# Onsager's bound, improved by the squares of the random-phase approximation: one C=N bond and one C–H σ bond of the molecule C1=NO1

The molecule CHNO (SMILES C1=NO1). Bond lengths in Å: C–N 1.24; C–H 1.07. We keep 6 electrons in 6 localized RHF/6-31G* orbitals, and freeze the other 16. Filled in the mean field: 1 = σ(C–N), 2 = σ(C–H), 3 = π(C–N). Empty: 4 = π*(C–N), 5 = σ*(C–H), 6 = σ*(C–N). The exchange integrals (pq|pq) listed below are rounded up, to keep the repulsion positive.

H = Σ h_pq E_pq + ½ Σ (pq|rs) (E_pq E_rs − δ_qr E_ps), where E_pq = a†_p↑ a_q↑ + a†_p↓ a_q↓. It is defined by these rounded integrals, in millihartree, with h_pq = h_qp and (pq|rs) = (qp|rs) = (rs|pq). Any others are zero.
h11 = −3848, h22 = −3045, h33 = −2870, h44 = −2586, h55 = −2021, h66 = −2412, h12 = −34, h15 = 36, h16 = −8, h25 = −354, h26 = −77, h34 = −63, h56 = −123
(11|11) = 844, (11|22) = 409, (11|33) = 596, (11|44) = 542, (11|55) = 401, (11|66) = 730, (22|22) = 717, (22|33) = 348, (22|44) = 451, (22|55) = 659, (22|66) = 436, (33|33) = 555, (33|44) = 498, (33|55) = 336, (33|66) = 561, (44|44) = 531, (44|55) = 429, (44|66) = 544, (55|55) = 666, (55|66) = 424, (66|66) = 694
(12|12) = 13, (13|13) = 74, (14|14) = 23, (15|15) = 14, (16|16) = 163, (23|23) = 13, (24|24) = 41, (25|25) = 156, (26|26) = 28, (34|34) = 139, (35|35) = 8, (36|36) = 32, (45|45) = 25, (46|46) = 39, (56|56) = 22
(11|12) = −9, (11|15) = −26, (11|16) = −49, (11|25) = 101, (11|26) = 43, (11|34) = −32, (11|56) = −4, (22|12) = 10, (22|15) = 17, (22|16) = 89, (22|25) = 27, (22|26) = −33, (22|34) = 109, (22|56) = −10, (33|12) = −8, (33|15) = −16, (33|16) = −60, (33|25) = 72, (33|26) = 26, (33|34) = −71, (33|56) = −4, (44|15) = −9, (44|16) = 15, (44|25) = 102, (44|26) = 8, (44|34) = 22, (44|56) = −14, (55|12) = 5, (55|15) = 13, (55|16) = 87, (55|25) = −12, (55|26) = −30, (55|34) = 100, (55|56) = −11, (66|12) = −8, (66|15) = −20, (66|16) = −35, (66|25) = 107, (66|26) = 27, (66|34) = −23, (66|56) = −12
(12|15) = 11, (12|16) = 20, (12|25) = 8, (12|26) = 10, (12|34) = 14, (12|56) = 10, (13|23) = 6, (13|24) = 21, (13|35) = 4, (13|36) = −9, (13|45) = 12, (13|46) = 46, (14|23) = 9, (14|24) = 12, (14|35) = 6, (14|36) = 26, (14|45) = 9, (14|46) = 8, (15|16) = 9, (15|25) = −7, (15|26) = 7, (15|34) = 8, (15|56) = 14, (16|25) = 34, (16|26) = −12, (16|34) = 114, (16|56) = −8, (23|24) = 21, (23|35) = 8, (23|36) = 9, (23|45) = 15, (23|46) = 7, (24|35) = 15, (24|36) = 9, (24|45) = 28, (24|46) = 17, (25|26) = 3, (25|34) = 34, (25|56) = −19, (26|34) = −14, (26|56) = 17, (34|56) = −8, (35|36) = 5, (35|45) = 13, (35|46) = 5, (36|45) = 7, (36|46) = 2, (45|46) = 11

Proved bounds are rounded outwards, the gaps between them come from the printed numbers, and a number after “at most” is rounded up. Means, estimates and other approximate numbers below are rounded one at a time, so a list of them can miss its exact total in the last digit, and one that shows as zero may just be small. The bounds and gains that are used to compare choices come from unrounded coefficients, so a proof with rounded ones can differ from them. Choices that are combined are tuned again together, so their gains do not simply add.

The aim is to bound the lowest energy E of 6 electrons from below, by writing H as nonnegative operators plus a one-electron operator. Write E12 for E_pq with p = 1 and q = 2, n1 = E11, T12 = E12 + E21 and |A|² = A†A.

## The repulsion as a sum of squares

Measure the densities from their mean-field values: δn1 = n1 − 2, δn2 = n2 − 2, δn3 = n3 − 2, δn4 = n4, δn5 = n5 and δn6 = n6. Let X_pq be δn_p for p = q and T_pq for p < q, and W = ½ Σ (pq|rs) X_pq X_rs, summed over p ≤ q and r ≤ s. Then H − W = Σ h_pq E_pq + J − S. Here J is the mean field's Hartree potential less its Hartree energy, and S = ½ Σ (pr|rq) E_pq is the self-interaction:
J = −9644 + 3698 n1 + 2948 n2 + 2998 n3 + 2982 n4 + 2792 n5 + 3454 n6 − 14 T12 − 50 T15 − 40 T16 + 400 T25 + 72 T26 + 12 T34 − 36 T56
S = 565.5 n1 + 484 n2 + 410.5 n3 + 399 n4 + 445.5 n5 + 489 n6 − 30.5 T16 + 39.5 T25 + 10.5 T26 − 6.5 T34 + 2.5 T56

Completing the square in each X in turn (a Cholesky factorization) writes W as a sum of squares of Hermitian operators, whose weights are all positive: δn1 422, δn2 259, δn3 64, δn4 23, δn5 30, δn6 16, T12 5.9, T13 37, T14 12, T15 1.5, T16 28, T23 4.5, T24 2.5, T25 30, T26 3.1, T34 10, T35 1.1, T36 0.52, T45 1.3, T46 2.7, T56 0.13. Dropping W, as Onsager did, leaves
H ≥ −9644 − 715.5 n1 − 581 n2 − 282.5 n3 − 3 n4 + 325.5 n5 + 553 n6 − 48 T12 − 14 T15 − 17.5 T16 + 6.5 T25 − 15.5 T26 − 44.5 T34 − 161.5 T56
A one-electron operator is least when the lowest eigenvectors of its matrix are filled with two electrons each. Its eigenvalues, rounded down, are −731.5, −565.9, −289.5, 3.9, 242.1 and 637, so E ≥ −9644 − 2·731.5 − 2·565.9 − 2·289.5 = −12817.8. Here and below, weights and slacks are shown rounded, but the weights' signs and the bounds on the eigenvalues were checked in exact arithmetic.

## A trial state

H is small enough to diagonalize numerically, so we use the ground state and its energy to choose a short trial state, allowing up to seven configurations and 26 determinants in all. For an upper bound, mix these configurations, where |↑2↓↑0↓⟩ means a†_1↑ a†_2↑ a†_2↓ a†_3↓ a†_4↑ a†_6↓ acting on the vacuum, and so on:
φ1 = |222000⟩
φ2 = |220200⟩
φ3 = |↑2↑↓0↓⟩ − 2|↑2↓↑0↓⟩ + |↑2↓↓0↑⟩ + |↓2↑↑0↓⟩ − 2|↓2↑↓0↑⟩ + |↓2↓↑0↑⟩
φ4 = |202020⟩
φ5 = |022002⟩
φ6 = |2↑↓↑↓0⟩ − |2↑↓↓↑0⟩ − |2↓↑↑↓0⟩ + |2↓↑↓↑0⟩
φ7 = |22↑↓00⟩ − |22↓↑00⟩
The determinant |222000⟩ has the energy −2·3848 − 2·3045 − 2·2870 + 844 + 717 + 555 + 4·409 + 4·596 + 4·348 − 2·13 − 2·74 − 2·13 = −12198. By the Slater–Condon rules, the lower triangle of ⟨φi|H + 12198|φj⟩ is
φ1: 0
φ2: 139, 786
φ3: 684, 408, 23106
φ4: 156, 0, 0, 1925
φ5: 163, 0, 408, 0, 2744
φ6: −98, −8, −144, −8, 0, 4732
φ7: −2, 184, 450, 0, 0, −100, 974
Take ψ = 200 φ1 − 32 φ2 − 5 φ3 − 16 φ4 − 11 φ5 + 4 φ6 + 8 φ7. Then ⟨ψ|H + 12198|ψ⟩ = −2632950 and ⟨ψ|ψ⟩ = 41893, so E ≤ −12198 − 2632950/41893 ≤ −12260.8.

## Where the slack is

Dropping W treats every X as if it could stay at zero. But in |222000⟩ a transition density T_ia, from an orbital i to an emptier orbital a, has ⟨T_ia²⟩ = n_i − n_a, so the loss should be near ½ Σ (n_i − n_a)(ia|ia) = 23 + 14 + 163 + 41 + 156 + 28 + 139 + 8 + 32 = 604. The bounds are in fact about 557.0 apart, of which ⟨W⟩ in ψ is 500.9, and 56.1 is the one-electron operator's mean in ψ above its minimum.

## Squares that nearly vanish on the ground state

The de-excitation E_ia gives zero on the mean-field state, so a square built around it wastes little. With a little T_ia added, w E_ia + c T_ia = (w + c) E_ia + c E_ai has the form of an annihilation operator of the random-phase approximation. For any C = Σ c_pq X_pq and w > 0,
|w E_ia + C|²/w = w E_ai E_ia + ½ (T_ia C + C T_ia) + C²/w + ½ [E_ai − E_ia, C].
The two middle terms come out of W. The commutator is a one-electron operator, by [E_pq, E_rs] = δ_qr E_ps − δ_ps E_rq. The first term has to be paid for by the gap between the two orbitals' levels, which are the coefficients of n_i and n_a in the bound on H above. The operator E_ai E_ia is at most 2, and vanishes if a is empty or i is full, so for any split w = u + v with u, v ≥ 0,
2u (2 − n_i) + 2v n_a − w E_ai E_ia ≥ 0.
Subtracting this from H raises level i by 2u and lowers level a by 2v. For an estimate take C = c T_ia alone. It uses up the term ½ K T_ia² of W, where K = (ia|ia), when c + c²/w = K/2, and its commutator c (n_a − n_i) then gains c for each electron that i has more than a. The levels meet when 2w + 2c reaches their gap Δ, which gives c = KΔ/(2K + 2Δ).

| excitation i → a | K | Δ | c | w | estimated gain |
| --- | --- | --- | --- | --- | --- |
| 1 → 4 | 23 | 712.5 | 11 | 345 | 22 |
| 1 → 5 | 14 | 1041 | 7 | 514 | 14 |
| 1 → 6 | 163 | 1268.5 | 72 | 562 | 144 |
| 2 → 4 | 41 | 578 | 19 | 270 | 38 |
| 2 → 5 | 156 | 906.5 | 66.5 | 387 | 133 |
| 2 → 6 | 28 | 1134 | 13.7 | 553 | 27 |
| 3 → 4 | 139 | 279.5 | 46.4 | 93 | 93 |
| 3 → 5 | 8 | 608 | 4 | 300 | 8 |
| 3 → 6 | 32 | 835.5 | 15.4 | 402 | 31 |

Excitations that share an orbital have to share its distance from the Fermi level, so begin with the best set that share none, leaving out any that gains under a tenth as much as the largest. That is 1 → 6, 2 → 5 and 3 → 4, for an estimated gain of 370. Once T_ia² is used up, W can stay positive only if its other terms with T_ia go too. So each further X_pq enters C with about (ia|pq)/(1 + 2c/w), less whatever any other squares already take of that coupling. Since all the levels have to fit around one Fermi level, we take w and its split into u and v from a numerical optimization of every coefficient, and then tune them to suit this rule for C.

For 1 → 6 take u = 200 and v = 180:
800 − 400 n1 + 360 n6 − 380 E61E16 ≥ 0
|380 E16 + C16|²/380 ≥ 0, with C16 = 67.2 T16 − 36.7 δn1 + 54.3 δn2 − 39.5 δn3 + 5.9 δn4 + 55 δn5 − 27.2 δn6 + 13.5 T12 + 6.2 T15 + 13.7 T25 − 7.6 T26 + 65.6 T34 − 4.6 T56
½ [E61 − E16, C16] = −67.2 n1 + 67.2 n6 + 3.8 T12 + 2.3 T15 − 4.75 T16 + 6.75 T26 + 3.1 T56

For 2 → 5 take u = 140 and v = 130:
560 − 280 n2 + 260 n5 − 270 E52E25 ≥ 0
|270 E25 + C25|²/270 ≥ 0, with C25 = 62.7 T25 + 71.7 δn1 + 12.6 δn2 + 53.3 δn3 + 68.9 δn4 − 13.8 δn5 + 75.2 δn6 + 4.5 T12 − 5.3 T15 + 9.7 T16 + 2.8 T26 + 14.8 T34 − 12.6 T56
½ [E52 − E25, C25] = −62.7 n2 + 62.7 n5 + 2.65 T12 + 2.25 T15 + 13.2 T25 + 6.3 T26 + 1.4 T56

For 3 → 4 take u = 34 and v = 32:
136 − 68 n3 + 64 n4 − 66 E43E34 ≥ 0
|66 E34 + C34|²/66 ≥ 0, with C34 = 36.8 T34 − 12.8 δn1 + 42 δn2 − 29.9 δn3 + 5.9 δn4 + 39 δn5 − 10.3 δn6 + 4.2 T12 + 3.1 T15 + 11.4 T16 + 3.6 T25 − 5.5 T26 − 2.4 T56
½ [E43 − E34, C34] = −36.8 n3 + 36.8 n4 − 17.9 T34

Subtract all these nonnegative operators from H. An exact Cholesky factorization confirms that what remains of W is still a sum of squares. Its terms in the T_ia² are roughly
12 T14² + 6.6 T15² + 0.099 T16² + 21 T24² + 0.049 T25² + 13 T26² + 0.045 T34² + 4.0 T35² + 16 T36²
Dropping it leaves
H ≥ −11140 − 248.3 n1 − 238.3 n2 − 177.7 n3 − 103.8 n4 + 2.8 n5 + 125.8 n6 − 54.45 T12 − 18.55 T15 − 12.75 T16 − 6.7 T25 − 28.55 T26 − 26.6 T34 − 166 T56
Its eigenvalues, rounded down, are −303.5, −189.2, −186.3, −107.6, −95.3 and 242.1, so E ≥ −11140 − 2·303.5 − 2·189.2 − 2·186.3 = −12498.

The lower bound is at most 237.2 below the upper bound. Evaluating each nonnegative part in ψ shows where that slack lies.

| part | slack |
| --- | --- |
| the bound on E61E16 | 3.6 |
| the square for 1 → 6 | 13.3 |
| the bound on E52E25 | 3.9 |
| the square for 2 → 5 | 11.4 |
| the bound on E43E34 | 3.6 |
| the square for 3 → 4 | 17.4 |
| what remains of W | 145.1 |
| the one-electron part | 38.8 |
| rounding of the total and of the rows above | 0.1 |

## What to add next

- A square for another excitation takes its exchange integral out of W, but competes for the same gaps.
- The bound on E_ai E_ia is loose when both electrons have moved from i to a. Squares of pair operators can put that slack to use. A plain square leaves a loss of K − 2c = K²/(K + Δ), which is roughly twice the pair's true correlation energy, so they should win back about half of that.
- Any sum q of the δn is an integer, so q(q + 1) ≥ 0 and q(q − 1) ≥ 0. Subtracting a multiple of the first spends some of W to lower those orbitals' levels, and of the second to raise them, which can leave more room for u and v.
- A leftover term in T_ia lets the one-electron part mix i and a without paying any repulsion. Centring the squares on another density adds that density's potential, which can cancel the term.

With every coefficient optimized numerically, the inequalities used so far would give about −12495.3. The table has a selection of candidates. Of the other excitations, we try only the five with the largest estimated gains. The last column is how much each candidate would add to that, optimized in the same way (computed, not proved).

| candidate | evidence | gain |
| --- | --- | --- |
| a square for 1 → 4 | what remains of W's T14² term is 22 in ψ, and level 4 is now 145 above level 1 | 19.3 |
| a square for 1 → 5 | what remains of W's T15² term is 13 in ψ, and level 5 is now 251 above level 1 | 14.6 |
| a square for 2 → 4 | what remains of W's T24² term is 40 in ψ, and level 4 is now 135 above level 2 | 21.7 |
| a square for 2 → 6 | what remains of W's T26² term is 26 in ψ, and level 6 is now 364 above level 2 | 25.8 |
| a square for 3 → 6 | what remains of W's T36² term is 31 in ψ, and level 6 is now 304 above level 3 | 21.1 |
| pair squares for 1 → 6 | ½ K²/(K + Δ) ≈ 9.3 | 8.3 |
| pair squares for 2 → 5 | ½ K²/(K + Δ) ≈ 11.5 | 10.3 |
| pair squares for 3 → 4 | ½ K²/(K + Δ) ≈ 23.1 | 16.9 |
| a downward shift of levels 3 and 4 | now at −178 and −104 | 0.0 |
| an upward shift of levels 3 and 4 | now at −178 and −104 | 0.0 |
| new centres | T34 has the coefficient −27, and level 4 is now 74 above level 3 | 33.0 |

Go through the best candidates in order of gain, keeping each that still adds enough to those already kept, up to three now and two more in a second and last round. What counts as enough is set afresh in each round, from its best gain and the distance to the upper bound. Take new centres, a square for 2 → 6 and a square for 2 → 4, for a bound of about −12413.3.

After that the others would add: a square for 1 → 4, 14.8; a square for 1 → 5, 10.2; a square for 3 → 6, 20.2; pair squares for 1 → 6, 8.4; pair squares for 2 → 5, 12.1; pair squares for 3 → 4, 10.7; a downward shift of levels 3 and 4, 0.0; an upward shift of levels 3 and 4, 0.0.

Take a square for 3 → 6 as well, for a bound of about −12393.1.

## The improved proof

Start again from Onsager's form of H, with new weights and with operators D in place of the C. The weights are found as before, and the D follow the same rule as the C. With that rule and the rounding, the proof can fall short of the optimized bound.

For 1 → 6 take u = 231 and v = 110:
924 − 462 n1 + 220 n6 − 341 E61E16 ≥ 0
|341 E16 + D16|²/341 ≥ 0, with D16 = 65.6 T16 − 35.1 δn1 + 51.2 δn2 − 37.4 δn3 + 5.5 δn4 + 52.1 δn5 − 26.1 δn6 + 13.1 T12 + 6 T15 + 13.4 T25 − 6.6 T26 + 59.4 T34 − 4.2 T56
½ [E61 − E16, D16] = −65.6 n1 + 65.6 n6 + 3.3 T12 + 2.1 T15 − 4.5 T16 + 6.55 T26 + 3 T56

For 2 → 5 take u = 84 and v = 144:
336 − 168 n2 + 288 n5 − 228 E52E25 ≥ 0
|228 E25 + D25|²/228 ≥ 0, with D25 = 60.8 T25 + 68.3 δn1 + 11.8 δn2 + 51.1 δn3 + 65.6 δn4 − 13.5 δn5 + 71.7 δn6 + 4.1 T12 − 5.2 T15 + 8.9 T16 + 2.2 T26 + 12.8 T34 − 12.2 T56
½ [E52 − E25, D25] = −60.8 n2 + 60.8 n5 + 2.6 T12 + 2.05 T15 + 12.65 T25 + 6.1 T26 + 1.1 T56

For 3 → 4 take u = 48 and v = 46:
192 − 96 n3 + 92 n4 − 94 E43E34 ≥ 0
|94 E34 + D34|²/94 ≥ 0, with D34 = 40.6 T34 − 13.3 δn1 + 47.2 δn2 − 33.4 δn3 + 7.1 δn4 + 43.8 δn5 − 10.9 δn6 + 5.2 T12 + 3.8 T15 + 16.4 T16 + 5.3 T25 − 4.5 T26 − 2.2 T56
½ [E43 − E34, D34] = −40.6 n3 + 40.6 n4 − 20.25 T34

For 2 → 6 take u = 0 and v = 51:
102 n6 − 51 E62E26 ≥ 0
|51 E26 + D26|²/51 ≥ 0, with D26 = 11.1 T26 + 27.2 δn1 − 18.6 δn2 + 14.2 δn3 + 5.3 δn4 − 16.3 δn5 + 16.4 δn6 + 7.6 T12 + 5.3 T15 − T16 + 0.5 T25 − 2.4 T34 + 11.7 T56
½ [E62 − E26, D26] = −11.1 n2 + 11.1 n6 + 0.5 T12 + 3.8 T16 − 5.85 T25 − 17.5 T26 + 0.25 T56

For 2 → 4 take u = 57 and v = 0:
228 − 114 n2 − 57 E42E24 ≥ 0
|57 E24 + D24|²/57 ≥ 0, with D24 = 15.8 T24 + 14 T13 + 6.5 T14 + 13.1 T23 + 9.4 T35 + 3 T36 + 17.7 T45 + 10.9 T46
½ [E42 − E24, D24] = −15.8 n2 + 15.8 n4 − 3.25 T12 − 8.85 T25 − 5.45 T26 + 6.55 T34

For 3 → 6 take u = 0 and v = 55:
110 n6 − 55 E63E36 ≥ 0
|55 E36 + D36|²/55 ≥ 0, with D36 = 12.8 T36 − 7.1 T13 + 17.3 T14 + 5.2 T23 + 2.9 T24 + 2.7 T35 + 3.5 T45 + 0.6 T46
½ [E63 − E36, D36] = −12.8 n3 + 12.8 n6 − 3.55 T16 + 2.6 T26 − 0.3 T34 + 1.35 T56

To recentre, replace each X by X − x in the D and in what remains of W, and each E_ia in its square by E_ia − x_ia/2. These squares stay nonnegative, and the commutators don't change. The x are tuned numerically along with the weights, and x_ia tends to have the opposite sign to the leftover coefficient of T_ia:
−0.04 for δn1, −0.04 for δn2, −0.1 for δn3, 0.12 for δn4, 0.04 for δn5, 0.04 for δn6, 0.18 for T12, 0.22 for T15, −0.04 for T25, 0.04 for T26, 0.1 for T34, 0.08 for T56
The old squares minus the new ones is linear in the X, and joins the one-electron part. It is Σ (pq|rs) x_pq (X_rs − ½ x_rs) + ½ Σ w x_ia (T_ia − ½ x_ia). That comes to
−18.4516 − 12.62 n1 + 31.32 n2 − 11.84 n3 + 8.46 n4 + 31.24 n5 − 5.04 n6 + 7.68 T12 + 8.14 T15 + 22.78 T16 − 5.18 T25 + 3.16 T26 + 30.06 T34 + 5.64 T56

Subtract all these nonnegative operators from H. An exact Cholesky factorization confirms that what remains of W is still a sum of squares. Its terms in the T_ia² are roughly
5.3 T14² + 6.1 T15² + 0.052 T16² + 0.17 T24² + 0.16 T25² + 0.12 T26² + 0.19 T34² + 2.3 T35² + 0.063 T36²
Dropping it leaves
H ≥ −11342.4516 − 200.52 n1 − 179.98 n2 − 144.94 n3 − 142.94 n4 + 7.94 n5 + 26.46 n6 − 43.47 T12 − 10.01 T15 + 9.53 T16 + 3.37 T25 − 4.64 T26 − 0.44 T34 − 161.56 T56
Its eigenvalues, rounded down, are −235.1, −146.2, −145.1, −144.7, −142.9 and 179.6, so E ≥ −11342.4516 − 2·235.1 − 2·146.2 − 2·145.1 = −12395.2516.

The lower bound is at most 134.5 below the upper bound. Evaluating each nonnegative part in ψ shows where that slack lies.

| part | slack |
| --- | --- |
| the bound on E61E16 | 3.2 |
| the square for 1 → 6 | 14.3 |
| the bound on E52E25 | 3.3 |
| the square for 2 → 5 | 14.4 |
| the bound on E43E34 | 5.1 |
| the square for 3 → 4 | 10.6 |
| the bound on E62E26 | 1.3 |
| the square for 2 → 6 | 6.8 |
| the bound on E42E24 | 1.5 |
| the square for 2 → 4 | 12.3 |
| the bound on E63E36 | 1.4 |
| the square for 3 → 6 | 17.1 |
| what remains of W | 35.6 |
| the one-electron part | 7.4 |
| rounding of the total and of the rows above | 0.2 |

## Result

So, rounding outwards, −12395.3 ≤ E ≤ −12260.8 is proved for this Hamiltonian. The window is 134.5 millihartree wide, against the 62.8 by which the upper bound lies below the mean-field determinant. Diagonalizing in floating point gives E ≈ −12267.9, which isn't part of the proof.